Local energies for Rydberg atoms with blockade on a graph of nine sites and 15 bonds

The bonds ⟨ij⟩ are 1–2, 1–3, 1–4, 2–4, 2–5, 3–6, 3–7, 4–8, 5–7, 5–9, 6–7, 6–8, 6–9, 7–9, 8–9. Each atom is 0 or 1 (excited, at energy δ), and bonded atoms are never both excited. Each allowed flip has amplitude −g. Enclose the lowest eigenvalue E₀ for
  (a) g = 1; δ = 1
  (b) g = 3; δ = 4

Bounds are rounded outwards (lower ones down, upper ones up). Percentages come from the rounded numbers as printed.

(a) No off-diagonal element is positive, so by Perron–Frobenius some ground state is nonnegative and has every symmetry. Up to the site permutations (1 2 4)(3 5 8)(6 7 9) and (1 2)(3 5)(6 9), the amplitudes (with their weights) are ψ₁ on 000000000 (1), ψ₂ on 100000000 (3), ψ₃ on 001000000 (3), ψ₄ on 000001000 (3), ψ₅ on 100010000 (6), ψ₆ on 100001000 (6), ψ₇ on 100000001 (3), ψ₈ on 001010000 (3), ψ₉ on 001000001 (3), ψ₁₀ on 100011000 (6), ψ₁₁ on 100010010 (3), ψ₁₂ on 001010010 (1). The weight w counts the configurations that share an amplitude. H is symmetric for the squared norm Σ wψ², and ⟨H⟩ = Σ wψ(Hψ)/Σ wψ². On the amplitudes, H acts as
  (Hψ)₁ = −3ψ₂ − 3ψ₃ − 3ψ₄
  (Hψ)₂ = −ψ₁ + ψ₂ − 2ψ₅ − 2ψ₆ − ψ₇
  (Hψ)₃ = −ψ₁ + ψ₃ − 2ψ₅ − 2ψ₈ − ψ₉
  (Hψ)₄ = −ψ₁ + ψ₄ − 2ψ₆ − ψ₇ − ψ₉
  (Hψ)₅ = −ψ₂ − ψ₃ + 2ψ₅ − ψ₁₀ − ψ₁₁
  (Hψ)₆ = −ψ₂ − ψ₄ + 2ψ₆ − ψ₁₀
  (Hψ)₇ = −ψ₂ − ψ₄ + 2ψ₇
  (Hψ)₈ = −2ψ₃ + 2ψ₈ − ψ₁₁ − ψ₁₂
  (Hψ)₉ = −ψ₃ − ψ₄ + 2ψ₉ − 2ψ₁₀
  (Hψ)₁₀ = −ψ₅ − ψ₆ − ψ₉ + 3ψ₁₀
  (Hψ)₁₁ = −2ψ₅ − ψ₈ + 3ψ₁₁
  (Hψ)₁₂ = −3ψ₈ + 3ψ₁₂
The row sums are −9, −5, −5, −4, −2, −1, 0, −2, −2, 0, 0, 0, so E₀ ≥ −9 (Gershgorin).

For any positive ψ, the lowest level is a weighted average of the entry-by-entry ratios Hψ/ψ, as the overlap of ψ with that nonnegative ground state shows. So the least ratio is a lower bound (Barta), while ⟨H⟩ is an upper bound. ψ = (5, 2, 2, 2, 1, 1, 1, 1, 1, 1, 1, 1) gives Hψ = (−18, −8, −8, −7, −4, −3, −2, −4, −4, 0, 0, 0), with ratios −3.6, −4, −4, −3.5, −4, −3, −2, −4, −4, 0, 0, 0. The least gives E₀ ≥ −4, and ⟨H⟩ = (−90 − 48 − 48 − 42 − 24 − 18 − 6 − 12 − 12)/(25 + 12 + 12 + 12 + 6 + 6 + 3 + 3 + 3 + 6 + 3 + 1) = −75/23 ≤ −3.2608.

ψ = (20, 8, 9, 7, 4, 3, 3, 4, 4, 2, 2, 2) gives Hψ = (−72, −29, −31, −26, −13, −11, −9, −14, −12, −5, −6, −6), with ratios of about −3.6, −3.625, −3.44, −3.71, −3.25, −3.67, −3, −3.5, −3, −2.5, −3, −3. The least gives E₀ ≥ −26/7 ≥ −3.7143, and ⟨H⟩ = (−1440 − 696 − 837 − 546 − 312 − 198 − 81 − 168 − 144 − 60 − 36 − 12)/(400 + 192 + 243 + 147 + 96 + 54 + 27 + 48 + 48 + 24 + 12 + 4) = −906/259 ≤ −3.4980.

Hence −3.7143 ≤ E₀ ≤ −3.4980, a gap of 6.2% of the trial energy's depth below the best unsymmetrized configuration (at 0). Numerically (uncertified) E₀ ≈ −3.5111, so the lower bound has 94% of the slack.

(b) Now
  (Hψ)₁ = −9ψ₂ − 9ψ₃ − 9ψ₄
  (Hψ)₂ = −3ψ₁ + 4ψ₂ − 6ψ₅ − 6ψ₆ − 3ψ₇
  (Hψ)₃ = −3ψ₁ + 4ψ₃ − 6ψ₅ − 6ψ₈ − 3ψ₉
  (Hψ)₄ = −3ψ₁ + 4ψ₄ − 6ψ₆ − 3ψ₇ − 3ψ₉
  (Hψ)₅ = −3ψ₂ − 3ψ₃ + 8ψ₅ − 3ψ₁₀ − 3ψ₁₁
  (Hψ)₆ = −3ψ₂ − 3ψ₄ + 8ψ₆ − 3ψ₁₀
  (Hψ)₇ = −3ψ₂ − 3ψ₄ + 8ψ₇
  (Hψ)₈ = −6ψ₃ + 8ψ₈ − 3ψ₁₁ − 3ψ₁₂
  (Hψ)₉ = −3ψ₃ − 3ψ₄ + 8ψ₉ − 6ψ₁₀
  (Hψ)₁₀ = −3ψ₅ − 3ψ₆ − 3ψ₉ + 12ψ₁₀
  (Hψ)₁₁ = −6ψ₅ − 3ψ₈ + 12ψ₁₁
  (Hψ)₁₂ = −9ψ₈ + 12ψ₁₂
The row sums are −27, −14, −14, −11, −4, −1, 2, −4, −4, 3, 3, 3, so E₀ ≥ −27.

ψ = (5, 2, 2, 2, 1, 1, 1, 1, 1, 1, 1, 1) gives Hψ = (−54, −22, −22, −19, −10, −7, −4, −10, −10, 3, 3, 3), with ratios −10.8, −11, −11, −9.5, −10, −7, −4, −10, −10, 3, 3, 3. The least gives E₀ ≥ −11, and ⟨H⟩ = (−270 − 132 − 132 − 114 − 60 − 42 − 12 − 30 − 30 + 18 + 9 + 3)/(25 + 12 + 12 + 12 + 6 + 6 + 3 + 3 + 3 + 6 + 3 + 1) = −198/23 ≤ −8.6086.

ψ = (13, 5, 5, 5, 2, 2, 2, 2, 2, 1, 1, 1) gives Hψ = (−135, −49, −49, −43, −20, −17, −14, −20, −20, −6, −6, −6), with ratios of about −10.38, −9.8, −9.8, −8.6, −10, −8.5, −7, −10, −10, −6, −6, −6. The least gives E₀ ≥ −135/13 ≥ −10.3847, and ⟨H⟩ = (−1755 − 735 − 735 − 645 − 240 − 204 − 84 − 120 − 120 − 36 − 18 − 6)/(169 + 75 + 75 + 75 + 24 + 24 + 12 + 12 + 12 + 6 + 3 + 1) = −2349/244 ≤ −9.6270.

Hence −10.3847 ≤ E₀ ≤ −9.6270, a gap of 7.9% of the trial energy's depth below the best unsymmetrized configuration (at 0). Numerically E₀ ≈ −9.6902, so the lower bound has 92% of the slack.